Contact forces on a line: energy bounds for AAABBB with masses 4 : 1

Particles on a continuous line, at zero total momentum, have H = Σpᵢ²/2mᵢ − Σgᵢⱼ δ(xᵢ − xⱼ), with ħ = 1, masses m_A = 4 and m_B = 1, and couplings g_AA = 1, g_AB = 1 and g_BB = 0. Like particles are bosons. Bound the bottom E of the spectrum of AAABBB, and test its stability.

Bounds given as decimals are rounded outwards (lower ones down, upper ones up), and decimal values of ε down. Percentages come from the printed numbers.

Pairs. If the kinetic energy is shared out as Σaᵢⱼpᵢⱼ², with pᵢⱼ conjugate to xᵢ − xⱼ, each attractive pair contributes at least −g²/4a. With μ the reduced mass, the naive a = 1/(10μ) drops the pairs' overall motion, and Hall and Post's a = (mᵢ + mⱼ)/(2μΣm) does not. Their optimized version also mixes spectators' momenta into each pᵢⱼ (particles are numbered alphabetically). Percentages are gaps to the best upper bound, relative to its size.
The attractive pairs AA and AB get a = (1/20, 1/8) and E ≥ 3 × (−5) + 9 × (−2) = −33 (161%), or a = (2/15, 5/24) and E ≥ 3 × (−15/8) + 9 × (−6/5) = −657/40 (30%). With p₁₂ = (p₁ − p₂)/2 and p₁₄ = (p₁ − p₄)/2 + (32/99)(p₂ + p₃) + (23/66)(p₅ + p₆), the shares can be a = (0.1377, 0.2310), rounded down, and E ≥ −15.19 (20%).

Orderings. Cut space into the orderings of the particles, and split each contact's g into shares y and y′ for the two orderings that meet there. In one ordering, give the particles numbers u that step up by y from left to right. Completing the squares |∂ᵢΨ + 2mᵢuᵢΨ|², with Σmu shifted to 0, absorbs those shares and leaves the energy ε = −2[Σmu² − (Σmu)²/Σm], so E ≥ min ε. One choice is y = g/2. Another is Barta's, 2mᵢuᵢ = −∂ᵢ ln ψ for ψ = exp(−Σκᵢⱼ|xᵢ − xⱼ|) with κ = μg, and then ε is ψ's local energy. Mirror images are counted together.
Here κ = 2 (AA), 4/5 (AB) and 0 (BB).
ordering | ε for y = g/2 | 2mu from ψ | its ε
AAABBB | −44/5 | −32/5, −12/5, 8/5, 12/5, 12/5, 12/5 | −74/5
AABABB | −232/15 | −32/5, −12/5, 4/5, 16/5, 12/5, 12/5 | −66/5
AABBAB | −64/5 | −32/5, −12/5, 4/5, 4/5, 24/5, 12/5 | −306/25
AABBBA | −148/15 | −32/5, −12/5, 4/5, 4/5, 4/5, 32/5 | −298/25
ABAABB | −217/15 | −32/5, −4/5, −4/5, 16/5, 12/5, 12/5 | −314/25
ABABAB | −106/5 | −32/5, −4/5, −4/5, 4/5, 24/5, 12/5 | −58/5
ABABBA | −262/15 | −32/5, −4/5, −4/5, 4/5, 4/5, 32/5 | −282/25
ABBAAB | −187/15 | −32/5, −4/5, −4/5, 4/5, 24/5, 12/5 | −58/5
BAAABB | −148/15 | −12/5, −24/5, −4/5, 16/5, 12/5, 12/5 | −322/25
BAABAB | −79/5 | −12/5, −24/5, −4/5, 4/5, 24/5, 12/5 | −298/25
Halving is limited by ABABAB, where u = (0, 1/2, 1, 3/2, 2, 5/2) and E ≥ −2[115/4 − (33/2)²/15] = −106/5 (68%). Barta's choice is limited by AAABBB, and gives E ≥ −74/5 (17%).

Best shares. Maximizing min ε, with y + y′ ≥ g at each contact, is a convex problem, whose solution is rounded here. The last column compares its multipliers with the orderings' probabilities in the best one-term trial state, each rounded so that they add up to 1.
ordering | y | ε | probability
AAABBB | 0.5, 0.5, 0.841, 0, 0 | −12.64 | 0.117 / 0.105
AABABB | 0.5, 0.59, 0.159, 0.672, 0 | −12.65 | 0.093 / 0.088
AABBAB | 0.5, 0.637, 0, 0.328, 0.52 | −12.64 | 0.055 / 0.057
AABBBA | 0.5, 0.681, 0, 0, 0.48 | −12.64 | 0.019 / 0.021
ABAABB | 0.35, 0.41, 0.5, 0.704, 0 | −12.64 | 0.107 / 0.105
ABABAB | 0.388, 0.363, 0.446, 0.296, 0.543 | −12.65 | 0.064 / 0.067
ABABBA | 0.425, 0.319, 0.5, 0, 0.457 | −12.65 | 0.022 / 0.025
ABBAAB | 0.42, 0, 0.554, 0.5, 0.575 | −12.64 | 0.063 / 0.067
BAAABB | 0.65, 0.5, 0.5, 0.749, 0 | −12.65 | 0.285 / 0.283
BAABAB | 0.612, 0.5, 0.5, 0.251, 0.58 | −12.64 | 0.175 / 0.182
So E ≥ −12.65, and with six decimals in y, E ≥ −12.639 (0.14%, 0.1 s).

Upper bounds. The state exp(−Σ c × gap between neighbours) is continuous if each rate c depends only on the two groups that the gap separates, and an ordering then has weight Π1/c, as does its mirror image.
Barta's ψ has c = 32/5 (A|AABBB), 12/5 (B|AAABB), 44/5 (AA|ABBB), 36/5 (AB|AABB), 24/5 (BB|AAAB), 36/5 (AAA|BBB) and 8 (AAB|ABB), and the weighted mean of its ε gives E ≤ −12.59. Rates (6.5, 2.4, 8.7, 7.3, 4.7, 6.8, 8.1) give −12.614, and a sum of six such terms gives −12.621 (5.9 s).

Result. The same method bounds the fragments, whose energies are the break-up thresholds. For the whole cluster, −12.639 ≤ E ≤ −12.621. The thresholds obey E(AAABB) ≥ −9.698, E(AAAB) + E(BB) ≥ −6.814, E(AABBB) ≥ −5.118 and E(AABB) + E(AB) ≥ −4.114, and the rest are no lower than the last, so AAABBB is stable by at least 2.9.